What an optimal T2′ certificate looks like

Example 1: methylgermane, in 6-31G

Methylgermane (CH₆Ge, SMILES C[GeH3]). Its nuclei are fixed at these points, in Å:
C 0 1.569 0
Ge 0 −0.39 0
H3 1.017 1.954 0
H4 −0.508 1.954 0.88
H5 −0.508 1.954 −0.88
H6 0.695 −0.935 1.204
H7 −1.391 −0.935 0
H8 0.695 −0.935 −1.204
We keep 14 electrons in 33 localized RHF/6-31G orbitals, and freeze 30 core electrons. Filled in Hartree–Fock: 1 = σ(C–Ge), 2 = σ(C–H3), 3 = σ(C–H4), 4 = σ(C–H5), 5 = σ(Ge–H6), 6 = σ(Ge–H7), 7 = σ(Ge–H8). Empty: 8 = σ*(C–Ge), 9 = σ*(C–H3), 10 = σ*(C–H4), 11 = σ*(C–H5), 12 = σ*(Ge–H6), 13 = σ*(Ge–H7), 14 = σ*(Ge–H8). Outer (empty, and beyond the valence shells): 15–18 = s, px, py, pz on C; 19–27 = s, px, py, pz, dxy, dyz, dz², dxz, dx²−y² on Ge; 28 = s on H3; 29 = s on H4; 30 = s on H5; 31 = s on H6; 32 = s on H7; 33 = s on H8.

H is the Hamiltonian in these orbitals, defined by its integrals rounded to doubles, and E₀ is its lowest singlet energy, in this finite basis and not the continuum. Energies are in millihartree, measured from the Hartree–Fock energy, rounded to −2116.34605 hartree. Hartree–Fock means the solution that our iterations reach, which need not be the lowest. Bounds are proved, rounding errors included, and other numbers are only computed. The bounds are rounded outwards, and the windows between them come from the printed numbers. A solve can stop short of its optimum, usually by under 0.1 millihartree, so two solves of the same program can differ slightly.

A lower bound L comes from a semidefinite program that writes H − L as a sum of squares, plus terms that vanish at this electron number and spin. The P, Q and G conditions supply the squares O†O in which O is a sum of terms a_p a_q (P), of terms a†_p a†_q (Q), or of terms a†_p a_q and a constant (G). The T2′ condition supplies (C + u)†(C + u) + (C + v)(C + v)†, whose three-body parts cancel. Here C is a sum of cubic terms a†_p a_q a_r, and u and v are sums of single annihilators. We use the doublet part of T2′, in which C has spin ½ and is a sum of terms E_pq a_r, where E_pq = a†_p↑ a_q↑ + a†_p↓ a_q↓. The dual program minimizes the energy over one- and two-electron density matrices that give the vanishing terms a zero mean and no allowed square a negative one. No real state need have these relaxed density matrices. A square's mean is a quadratic form in its coefficients, so each condition says that this form's matrix has no negative eigenvalue. To write it, we normal-order the terms with respect to Hartree–Fock, and count distinct products of spin-orbital operators as orthonormal.

An upper bound comes from a trial state, for which we try two or more choices of orbitals and starting point, suggested by a rough solve with T2′, and keep the most promising. Apart from the bound, we compute the state's second-order perturbation correction, from a random sample of its terms if there are too many to sum. After the rough solve, each solve starts near the trial state's density matrices or from an earlier solution, so a relaxed value that hardly affects the lower bound can stay too close to the trial state's.

A selected-CI trial state of about 1 million determinants in localized orbitals gives E₀ ≤ −185.2, and second-order perturbation theory would lower its energy by 1.4. P, Q and G give E₀ ≥ −239.1, so the window between the bounds is 53.9 wide. Adding T2′ gives E₀ ≥ −188.0, a window of 2.8.

Where the energy is. The pair energy of two occupied orbitals is the mean of the terms of H that move an electron from each into the empty orbitals.
pair (a selection) | in the trial state | relaxed, with P, Q and G | relaxed, with T2′ too
1,1: σ(C–Ge), σ(C–Ge) | −13.3 | −18.2 | −13.5
1,2: σ(C–Ge), σ(C–H3) | −8.4 | −11.0 | −8.6
1,6: σ(C–Ge), σ(Ge–H7) | −2.4 | −4.2 | −2.5
2,2: σ(C–H3), σ(C–H3) | −18.1 | −22.8 | −18.3
2,3: σ(C–H3), σ(C–H4) | −7.2 | −9.3 | −7.4
2,5: σ(C–H3), σ(Ge–H6) | −0.3 | −0.4 | −0.3
2,6: σ(C–H3), σ(Ge–H7) | −0.3 | −0.5 | −0.4
5,7: σ(Ge–H6), σ(Ge–H8) | −2.5 | −4.2 | −2.7
6,6: σ(Ge–H7), σ(Ge–H7) | −16.4 | −19.8 | −16.5

Where the slack is. The certificate isn't unique, since a conserved quantity such as N̂ times an annihilator can be moved between C and u and v. We move all of those out of C, which makes its coefficients traceless. A block's weight is the sum of its squared coefficients, its rank counts its orthogonal squares that weigh over 1 millihartree, and its slack is the mean of its squares in the trial state. The slacks add up to the window, apart from rounding. A spin multiplet of squares counts once in the rank, and in full in the weight. With T2′, the ranks can depend on how many squares our solver starts with, and need not be what the optimum requires. With P, Q and G alone:
block | rank | weight | slack
singlet P | 350 | 40000 | 6.34
triplet P | 273 | 78000 | 7.67
singlet Q | 16 | 1500 | 3.71
triplet Q | 0 | under 1 | 0.00
singlet G | 186 | 39000 | 27.04
triplet G | 108 | 25000 | 9.06
With T2′:
block | rank | weight | slack
singlet P | 141 | 16000 | 0.06
triplet P | 114 | 19000 | 0.01
singlet Q | 2 | 170 | 0.03
triplet Q | 0 | under 1 | 0.00
singlet G | 18 | 1900 | 0.20
triplet G | 11 | 290 | 0.00
T2′ | 36 | 65000 | 2.32

Dressed annihilators. The Hartree–Fock state is annihilated by a_s if s is empty and by a†_s if s is filled. So call a_s the leading term of s, in u if s is empty and in v if it is filled. Let Z be the Gram matrix of the T2′ squares' coefficients, shared equally between the two spins, and let W be its block on the leading terms. Column s of Z W⁻¹ defines a square τ_s with the coefficient 1 on the leading term of s and 0 on the other leading terms. With no repulsion, W could be f − μ on the empty orbitals and μ − f on the filled ones, for the Fock matrix f and a Fermi level μ. The table compares them, for the valence orbitals and one outer orbital of each type. It then gives, in thousandths, the trial state's mean of the leading term's square alone (n_s or 1 − n_s, for one spin), its mean of τ_s, and the mean of τ_s at the relaxed density matrices of P, Q and G, where a negative value is a violation. We start the solver with each W_ss near |f_ss − μ|. We stop it once the bound has settled, so a W_ss that hardly affects the bound can still be well off its optimal value.
orbital (a selection) | f_ss | W_ss | leading term alone | τ_s | τ_s, relaxed
1 σ(C–Ge) | −563 | 305 | 18.1 | 0.37 | −7.7
2 σ(C–H3) | −656 | 405 | 14.6 | 0.22 | −5.9
3 σ(C–H4) | −657 | 405 | 14.6 | 0.23 | −5.9
4 σ(C–H5) | −657 | 405 | 14.6 | 0.23 | −5.9
5 σ(Ge–H6) | −539 | 319 | 14.4 | 0.22 | −5.5
6 σ(Ge–H7) | −539 | 318 | 14.4 | 0.22 | −5.5
7 σ(Ge–H8) | −539 | 319 | 14.4 | 0.22 | −5.5
8 σ*(C–Ge) | 347 | 217 | 14.3 | 0.27 | −8.5
9 σ*(C–H3) | 637 | 468 | 11.2 | 0.11 | −3.4
10 σ*(C–H4) | 638 | 469 | 11.1 | 0.11 | −3.4
11 σ*(C–H5) | 638 | 469 | 11.1 | 0.11 | −3.4
12 σ*(Ge–H6) | 428 | 309 | 12.1 | 0.16 | −5.6
13 σ*(Ge–H7) | 427 | 308 | 12.1 | 0.16 | −5.6
14 σ*(Ge–H8) | 428 | 309 | 12.1 | 0.16 | −5.6
15 outer s(C) | 1331 | 1148 | 0.8 | 0.03 | −0.2
16 outer px(C) | 815 | 675 | 2.3 | 0.06 | −0.9
19 outer s(Ge) | 319 | 257 | 0.9 | 0.05 | −0.1
20 outer px(Ge) | 287 | 241 | 1.5 | 0.06 | 0.0
23 outer dxy(Ge) | 3297 | 3018 | 0.1 | 0.01 | 0.0
28 outer s(H3) | 922 | 766 | 1.4 | 0.03 | 0.0

Off the diagonal:
orbitals (a selection) | f_st | W_st
3,4 (occupied) | −102 | 92
1,3 (occupied) | −101 | 87
5,7 (occupied) | −73 | 64
1,7 (occupied) | −64 | 54
10,29 (empty) | 404 | 341
12,31 (empty) | 334 | 273
15,27 (empty) | 186 | 179
8,17 (empty) | 169 | 127

Double excitations. If the state has the amplitude t on the excitation i↑ j↓ → a↑ b↓, then to first order τ_a needs the term −t E_bj a_i and τ_i the term t E_jb a_a, in order to vanish on it. First-order perturbation theory with the diagonal of f gives t = −(ai|bj)/Δ, where Δ = f_aa + f_bb − f_ii − f_jj. The trial state's counterpart is ⟨a†_a↑ a†_b↓ a_j↓ a_i↑⟩.
i,j → a,b (a selection) | (ai|bj) | Δ | first-order t | trial state | coefficient in τ_a | in τ_i
1,1 → 8,8: σ(C–Ge), σ(C–Ge) → σ*(C–Ge), σ*(C–Ge) | 106 | 1820 | −0.058 | −0.079 | 0.080 | −0.071
1,1 → 8,17: σ(C–Ge), σ(C–Ge) → σ*(C–Ge), outer py(C) | 36 | 2322 | −0.016 | −0.012 | 0.017 | −0.005
1,1 → 17,17: σ(C–Ge), σ(C–Ge) → outer py(C), outer py(C) | 38 | 2824 | −0.013 | −0.012 | 0.014 | −0.010
1,2 → 8,9: σ(C–Ge), σ(C–H3) → σ*(C–Ge), σ*(C–H3) | 45 | 2203 | −0.020 | −0.022 | 0.024 | −0.018
1,2 → 8,16: σ(C–Ge), σ(C–H3) → σ*(C–Ge), outer px(C) | −29 | 2381 | 0.012 | 0.011 | −0.013 | 0.010
2,1 → 8,9: σ(C–H3), σ(C–Ge) → σ*(C–Ge), σ*(C–H3) | 13 | 2203 | −0.006 | −0.012 | 0.012 | −0.009
2,2 → 9,9: σ(C–H3), σ(C–H3) → σ*(C–H3), σ*(C–H3) | 156 | 2586 | −0.060 | −0.083 | 0.077 | −0.066
2,2 → 16,16: σ(C–H3), σ(C–H3) → outer px(C), outer px(C) | 35 | 2942 | −0.012 | −0.012 | 0.013 | −0.012
2,2 → 28,28: σ(C–H3), σ(C–H3) → outer s(H3), outer s(H3) | 74 | 3156 | −0.023 | −0.026 | 0.024 | −0.019
2,3 → 9,10: σ(C–H3), σ(C–H4) → σ*(C–H3), σ*(C–H4) | 40 | 2588 | −0.015 | −0.017 | 0.017 | −0.011
3,2 → 9,10: σ(C–H4), σ(C–H3) → σ*(C–H3), σ*(C–H4) | 15 | 2588 | −0.006 | −0.012 | 0.011 | −0.010
5,5 → 31,31: σ(Ge–H6), σ(Ge–H6) → outer s(H6), outer s(H6) | 75 | 3220 | −0.023 | −0.025 | 0.024 | −0.014
6,6 → 13,13: σ(Ge–H7), σ(Ge–H7) → σ*(Ge–H7), σ*(Ge–H7) | 120 | 1932 | −0.062 | −0.091 | 0.082 | −0.078
6,6 → 20,20: σ(Ge–H7), σ(Ge–H7) → outer px(Ge), outer px(Ge) | 15 | 1652 | −0.009 | −0.011 | 0.013 | −0.011
6,6 → 20,32: σ(Ge–H7), σ(Ge–H7) → outer px(Ge), outer s(H7) | −13 | 2436 | 0.005 | 0.011 | −0.008 | 0.008

Other terms. These are the largest coefficients of E_pq a_r in some of the τ_s. Before each we give the integral (sr|pq), to which its product with a†_s contributes.

τ_2, led by σ(C–H3):
p,q,r | (sr|pq) | coefficient
28,28,2: outer s(H3), outer s(H3), σ(C–H3) | 491 | −0.21
28,9,28: outer s(H3), σ*(C–H3), outer s(H3) | −74 | 0.18
9,9,2: σ*(C–H3), σ*(C–H3), σ(C–H3) | 629 | −0.17
28,28,9: outer s(H3), outer s(H3), σ*(C–H3) | −117 | 0.17
28,9,9: outer s(H3), σ*(C–H3), σ*(C–H3) | −34 | 0.13
2,2,2: σ(C–H3), σ(C–H3), σ(C–H3) | 672 | −0.11
9,28,2: σ*(C–H3), outer s(H3), σ(C–H3) | 122 | −0.09
9,2,9: σ*(C–H3), σ(C–H3), σ*(C–H3) | 156 | −0.08

τ_8, led by σ*(C–Ge):
p,q,r | (sr|pq) | coefficient
11,11,1: σ*(C–H5), σ*(C–H5), σ(C–Ge) | 114 | 0.13
9,9,1: σ*(C–H3), σ*(C–H3), σ(C–Ge) | 114 | 0.13
10,10,1: σ*(C–H4), σ*(C–H4), σ(C–Ge) | 114 | 0.13
4,4,1: σ(C–H5), σ(C–H5), σ(C–Ge) | 107 | 0.13
3,3,1: σ(C–H4), σ(C–H4), σ(C–Ge) | 107 | 0.13
2,2,1: σ(C–H3), σ(C–H3), σ(C–Ge) | 107 | 0.13
24,24,1: outer dyz(Ge), outer dyz(Ge), σ(C–Ge) | −86 | −0.12
23,23,1: outer dxy(Ge), outer dxy(Ge), σ(C–Ge) | −86 | −0.12

τ_11, led by σ*(C–H5):
p,q,r | (sr|pq) | coefficient
11,4,4: σ*(C–H5), σ(C–H5), σ(C–H5) | 156 | 0.08
4,4,11: σ(C–H5), σ(C–H5), σ*(C–H5) | 629 | 0.07
30,30,4: outer s(H5), outer s(H5), σ(C–H5) | −117 | −0.07
30,30,11: outer s(H5), outer s(H5), σ*(C–H5) | 490 | 0.05
11,11,11: σ*(C–H5), σ*(C–H5), σ*(C–H5) | 636 | 0.05
18,11,11: outer pz(C), σ*(C–H5), σ*(C–H5) | 56 | 0.04
4,4,4: σ(C–H5), σ(C–H5), σ(C–H5) | −8 | −0.04
9,9,4: σ*(C–H3), σ*(C–H3), σ(C–H5) | 99 | 0.04

τ_13, led by σ*(Ge–H7):
p,q,r | (sr|pq) | coefficient
6,6,13: σ(Ge–H7), σ(Ge–H7), σ*(Ge–H7) | 485 | 0.08
13,6,6: σ*(Ge–H7), σ(Ge–H7), σ(Ge–H7) | 120 | 0.08
6,6,6: σ(Ge–H7), σ(Ge–H7), σ(Ge–H7) | −93 | −0.08
32,32,6: outer s(H7), outer s(H7), σ(Ge–H7) | −146 | −0.08
13,6,13: σ*(Ge–H7), σ(Ge–H7), σ*(Ge–H7) | −79 | −0.06
27,27,6: outer dx²−y²(Ge), outer dx²−y²(Ge), σ(Ge–H7) | 78 | 0.06
26,26,6: outer dxz(Ge), outer dxz(Ge), σ(Ge–H7) | 81 | 0.05
23,13,13: outer dxy(Ge), σ*(Ge–H7), σ*(Ge–H7) | 15 | 0.05

How the squares rebuild H. The term a†_s↑ a†_p↓ a_q↓ a_r↑ has the coefficient (sr|pq) in H. The T2′ squares supply it through products of a cubic term with a single operator from u or v, which can carry any of the four indices, and through products of two cubic terms. Up to rounding, the parts in each row add up to the integral.
integral (a selection) | value | single s | single r | single p | single q | two cubic terms | P | Q and G
(1,2|1,9) | 17 | 5 | 0 | 6 | 6 | 1 | 0 | 0
(1,2|15,16) | 17 | 7 | 5 | 1 | 1 | 3 | 0 | 0
(2,3|9,3) | 17 | 0 | 5 | 5 | 6 | 1 | 0 | 0
(2,9|2,9) | 156 | 26 | 39 | 26 | 39 | −3 | 14 | 15
(2,28|9,28) | −74 | −14 | −21 | 1 | −25 | 3 | −16 | −1
(6,13|6,13) | 120 | 24 | 29 | 24 | 29 | −2 | 9 | 7
(6,32|13,32) | −74 | −12 | −32 | −1 | −24 | 2 | −8 | 0
(9,28|9,28) | 84 | −3 | −16 | −3 | −16 | −6 | 129 | 0
(13,32|13,32) | 90 | 1 | 15 | 1 | 15 | 2 | 55 | 0

Example 2: methylgermane with its Ge–H6, Ge–H7 and Ge–H8 bonds stretched to 1.70 Å, in 6-31G*

The definitions and methods carry over from above, with every symbol now referring to this example.

Methylgermane (CH₆Ge, SMILES C[GeH3]), with its Ge–H6, Ge–H7 and Ge–H8 bonds stretched from 1.49 to 1.70 Å. Its nuclei are fixed at these points, in Å:
C 0 1.574 0
Ge 0 −0.385 0
H3 1.017 1.96 0
H4 −0.508 1.96 0.88
H5 −0.508 1.96 −0.88
H6 0.791 −1.006 1.37
H7 −1.583 −1.006 0
H8 0.791 −1.006 −1.37
We keep 14 electrons in 43 localized RHF/6-31G* orbitals, and freeze 30 core electrons. Filled in Hartree–Fock: 1 = σ(C–Ge), 2 = σ(C–H3), 3 = σ(C–H4), 4 = σ(C–H5), 5 = σ(Ge–H6), 6 = σ(Ge–H7), 7 = σ(Ge–H8). Empty: 8 = σ*(C–Ge), 9 = σ*(C–H3), 10 = σ*(C–H4), 11 = σ*(C–H5), 12 = σ*(Ge–H6), 13 = σ*(Ge–H7), 14 = σ*(Ge–H8). Outer (empty, and beyond the valence shells): 15–23 = s, px, py, pz, dxy, dyz, dz², dxz, dx²−y² on C; 24–37 = s, px, py, pz, dxy, dyz, dz², dxz, dx²−y², dxy′, dyz′, dz²′, dxz′, dx²−y²′ on Ge; 38 = s on H3; 39 = s on H4; 40 = s on H5; 41 = s on H6; 42 = s on H7; 43 = s on H8.

Energies are in millihartree, measured from the Hartree–Fock energy, rounded to −2116.40073 hartree.

A selected-CI trial state of about 1 million determinants in localized orbitals gives E₀ ≤ −255.5, and second-order perturbation theory would lower its energy by 5.3. P, Q and G give E₀ ≥ −333.3, so the window between the bounds is 77.8 wide. Adding T2′ gives E₀ ≥ −264.9, a window of 9.4.

Where the energy is.
pair (a selection) | in the trial state | relaxed, with P, Q and G | relaxed, with T2′ too
1,1: σ(C–Ge), σ(C–Ge) | −19.3 | −27.8 | −20.1
1,2: σ(C–Ge), σ(C–H3) | −12.0 | −15.5 | −12.8
1,7: σ(C–Ge), σ(Ge–H8) | −3.9 | −6.5 | −4.5
2,2: σ(C–H3), σ(C–H3) | −22.0 | −28.7 | −22.6
2,3: σ(C–H3), σ(C–H4) | −10.6 | −13.7 | −11.4
6,6: σ(Ge–H7), σ(Ge–H7) | −20.8 | −26.1 | −21.6

Where the slack is. With P, Q and G alone:
block | rank | weight | slack
singlet P | 655 | 63000 | 12.85
triplet P | 503 | 110000 | 12.20
singlet Q | 15 | 1300 | 3.94
triplet Q | 0 | under 1 | 0.00
singlet G | 338 | 62000 | 36.88
triplet G | 233 | 38000 | 11.79
With T2′:
block | rank | weight | slack
singlet P | 178 | 14000 | 0.22
triplet P | 149 | 12000 | 0.02
singlet Q | 1 | 33 | 0.02
triplet Q | 0 | under 1 | 0.00
singlet G | 38 | 2600 | 0.80
triplet G | 30 | 280 | 0.00
T2′ | 47 | 99000 | 8.28

Dressed annihilators.
orbital (a selection) | f_ss | W_ss | leading term alone | τ_s | τ_s, relaxed
1 σ(C–Ge) | −581 | 314 | 22.2 | 1.09 | −11.1
2 σ(C–H3) | −664 | 402 | 16.4 | 0.60 | −6.9
3 σ(C–H4) | −665 | 403 | 16.4 | 0.61 | −6.9
4 σ(C–H5) | −665 | 403 | 16.4 | 0.62 | −6.9
5 σ(Ge–H6) | −501 | 286 | 21.4 | 0.83 | −6.9
6 σ(Ge–H7) | −501 | 286 | 21.5 | 0.81 | −6.8
7 σ(Ge–H8) | −501 | 286 | 21.4 | 0.83 | −6.9
8 σ*(C–Ge) | 353 | 209 | 13.7 | 0.62 | −7.1
9 σ*(C–H3) | 635 | 457 | 10.9 | 0.27 | −2.4
10 σ*(C–H4) | 636 | 458 | 10.9 | 0.27 | −2.4
11 σ*(C–H5) | 636 | 458 | 10.9 | 0.27 | −2.4
12 σ*(Ge–H6) | 330 | 210 | 17.1 | 0.50 | −6.5
13 σ*(Ge–H7) | 330 | 210 | 17.1 | 0.50 | −6.5
14 σ*(Ge–H8) | 330 | 211 | 17.1 | 0.50 | −6.5
15 outer s(C) | 1344 | 1161 | 0.7 | 0.06 | −0.2
16 outer px(C) | 896 | 751 | 2.0 | 0.13 | −0.6
19 outer dxy(C) | 2139 | 1904 | 1.7 | 0.08 | −0.9
24 outer s(Ge) | 351 | 278 | 0.8 | 0.11 | −0.1
25 outer px(Ge) | 286 | 234 | 1.4 | 0.16 | 0.0
28 outer dxy(Ge) | 1890 | 1685 | 1.5 | 0.14 | −1.1
38 outer s(H3) | 978 | 816 | 1.3 | 0.08 | 0.0

Off the diagonal:
orbitals (a selection) | f_st | W_st
3,4 (occupied) | −100 | 88
1,5 (occupied) | −64 | 53
5,7 (occupied) | −63 | 53
2,6 (occupied) | 20 | −16
31,36 (empty) | −1464 | −1404
28,33 (empty) | −1460 | −1401
30,35 (empty) | −1433 | −1374
32,37 (empty) | −1370 | −1315

Double excitations.
i,j → a,b (a selection) | (ai|bj) | Δ | first-order t | trial state | coefficient in τ_a | in τ_i
1,1 → 8,8: σ(C–Ge), σ(C–Ge) → σ*(C–Ge), σ*(C–Ge) | 103 | 1868 | −0.055 | −0.071 | 0.075 | −0.064
1,1 → 8,12: σ(C–Ge), σ(C–Ge) → σ*(C–Ge), σ*(Ge–H6) | −15 | 1845 | 0.008 | 0.011 | −0.013 | 0.013
1,1 → 9,9: σ(C–Ge), σ(C–Ge) → σ*(C–H3), σ*(C–H3) | 19 | 2432 | −0.008 | −0.010 | 0.011 | −0.011
1,1 → 20,20: σ(C–Ge), σ(C–Ge) → outer dyz(C), outer dyz(C) | 53 | 5440 | −0.010 | −0.010 | 0.011 | −0.008
1,2 → 8,9: σ(C–Ge), σ(C–H3) → σ*(C–Ge), σ*(C–H3) | 43 | 2233 | −0.019 | −0.020 | 0.023 | −0.017
1,2 → 8,16: σ(C–Ge), σ(C–H3) → σ*(C–Ge), outer px(C) | −27 | 2494 | 0.011 | 0.010 | −0.012 | 0.008
1,5 → 12,12: σ(C–Ge), σ(Ge–H6) → σ*(Ge–H6), σ*(Ge–H6) | −6 | 1742 | 0.003 | 0.010 | −0.012 | 0.009
2,2 → 9,9: σ(C–H3), σ(C–H3) → σ*(C–H3), σ*(C–H3) | 154 | 2598 | −0.059 | −0.079 | 0.077 | −0.062
2,2 → 19,19: σ(C–H3), σ(C–H3) → outer dxy(C), outer dxy(C) | 58 | 5606 | −0.010 | −0.011 | 0.012 | −0.010
2,2 → 23,23: σ(C–H3), σ(C–H3) → outer dx²−y²(C), outer dx²−y²(C) | 57 | 5814 | −0.010 | −0.011 | 0.012 | −0.010
2,2 → 38,38: σ(C–H3), σ(C–H3) → outer s(H3), outer s(H3) | 71 | 3284 | −0.022 | −0.024 | 0.026 | −0.019
3,1 → 8,10: σ(C–H4), σ(C–Ge) → σ*(C–Ge), σ*(C–H4) | 12 | 2235 | −0.005 | −0.010 | 0.010 | −0.007
3,3 → 21,21: σ(C–H4), σ(C–H4) → outer dz²(C), outer dz²(C) | 57 | 5814 | −0.010 | −0.011 | 0.012 | −0.010
3,4 → 10,11: σ(C–H4), σ(C–H5) → σ*(C–H4), σ*(C–H5) | 39 | 2602 | −0.015 | −0.016 | 0.017 | −0.010
4,3 → 10,11: σ(C–H5), σ(C–H4) → σ*(C–H4), σ*(C–H5) | 14 | 2602 | −0.005 | −0.010 | 0.010 | −0.008
5,5 → 12,14: σ(Ge–H6), σ(Ge–H6) → σ*(Ge–H6), σ*(Ge–H8) | 10 | 1662 | −0.006 | −0.011 | 0.012 | −0.014
5,5 → 41,41: σ(Ge–H6), σ(Ge–H6) → outer s(H6), outer s(H6) | 71 | 3164 | −0.022 | −0.023 | 0.024 | −0.013
5,6 → 12,12: σ(Ge–H6), σ(Ge–H7) → σ*(Ge–H6), σ*(Ge–H6) | −5 | 1662 | 0.003 | 0.010 | −0.013 | 0.006
6,6 → 8,8: σ(Ge–H7), σ(Ge–H7) → σ*(C–Ge), σ*(C–Ge) | 15 | 1708 | −0.009 | −0.010 | 0.011 | −0.012
6,6 → 12,12: σ(Ge–H7), σ(Ge–H7) → σ*(Ge–H6), σ*(Ge–H6) | 15 | 1662 | −0.009 | −0.010 | 0.010 | −0.012
6,6 → 13,13: σ(Ge–H7), σ(Ge–H7) → σ*(Ge–H7), σ*(Ge–H7) | 117 | 1662 | −0.070 | −0.107 | 0.101 | −0.093

Other terms.

τ_6, led by σ(Ge–H7):
p,q,r | (sr|pq) | coefficient
42,42,6: outer s(H7), outer s(H7), σ(Ge–H7) | 472 | −0.29
42,42,13: outer s(H7), outer s(H7), σ*(Ge–H7) | −149 | 0.25
13,13,6: σ*(Ge–H7), σ*(Ge–H7), σ(Ge–H7) | 464 | −0.17
42,13,42: outer s(H7), σ*(Ge–H7), outer s(H7) | −74 | 0.17
42,13,13: outer s(H7), σ*(Ge–H7), σ*(Ge–H7) | −69 | 0.14
6,6,6: σ(Ge–H7), σ(Ge–H7), σ(Ge–H7) | 531 | −0.14
13,13,13: σ*(Ge–H7), σ*(Ge–H7), σ*(Ge–H7) | −65 | 0.12
6,6,13: σ(Ge–H7), σ(Ge–H7), σ*(Ge–H7) | −75 | 0.12

τ_12, led by σ*(Ge–H6):
p,q,r | (sr|pq) | coefficient
41,41,5: outer s(H6), outer s(H6), σ(Ge–H6) | −149 | −0.14
41,5,41: outer s(H6), σ(Ge–H6), outer s(H6) | −74 | −0.10
12,5,5: σ*(Ge–H6), σ(Ge–H6), σ(Ge–H6) | 117 | 0.10
12,5,12: σ*(Ge–H6), σ(Ge–H6), σ*(Ge–H6) | −65 | −0.09
5,5,12: σ(Ge–H6), σ(Ge–H6), σ*(Ge–H6) | 464 | 0.08
5,5,5: σ(Ge–H6), σ(Ge–H6), σ(Ge–H6) | −75 | −0.08
41,41,12: outer s(H6), outer s(H6), σ*(Ge–H6) | 433 | 0.07
41,5,12: outer s(H6), σ(Ge–H6), σ*(Ge–H6) | −83 | −0.06

How the squares rebuild H.
integral (a selection) | value | single s | single r | single p | single q | two cubic terms | P | Q and G
(1,2|23,2) | 22 | 0 | 2 | 13 | 3 | 1 | 0 | 2
(1,3|1,20) | −19 | −2 | −1 | −2 | −12 | −1 | 0 | −1
(2,9|2,9) | 154 | 25 | 39 | 25 | 39 | 3 | 12 | 12
(2,38|9,38) | −75 | −15 | −20 | 1 | −25 | 2 | −17 | −1
(6,13|6,13) | 117 | 26 | 24 | 26 | 24 | 1 | 12 | 3
(6,42|13,42) | −74 | −11 | −30 | 0 | −24 | 0 | −7 | 0
(29,34|29,34) | 106 | 2 | 45 | 2 | 45 | 8 | 4 | −1
(31,36|31,36) | 105 | 1 | 42 | 1 | 42 | 9 | 12 | −1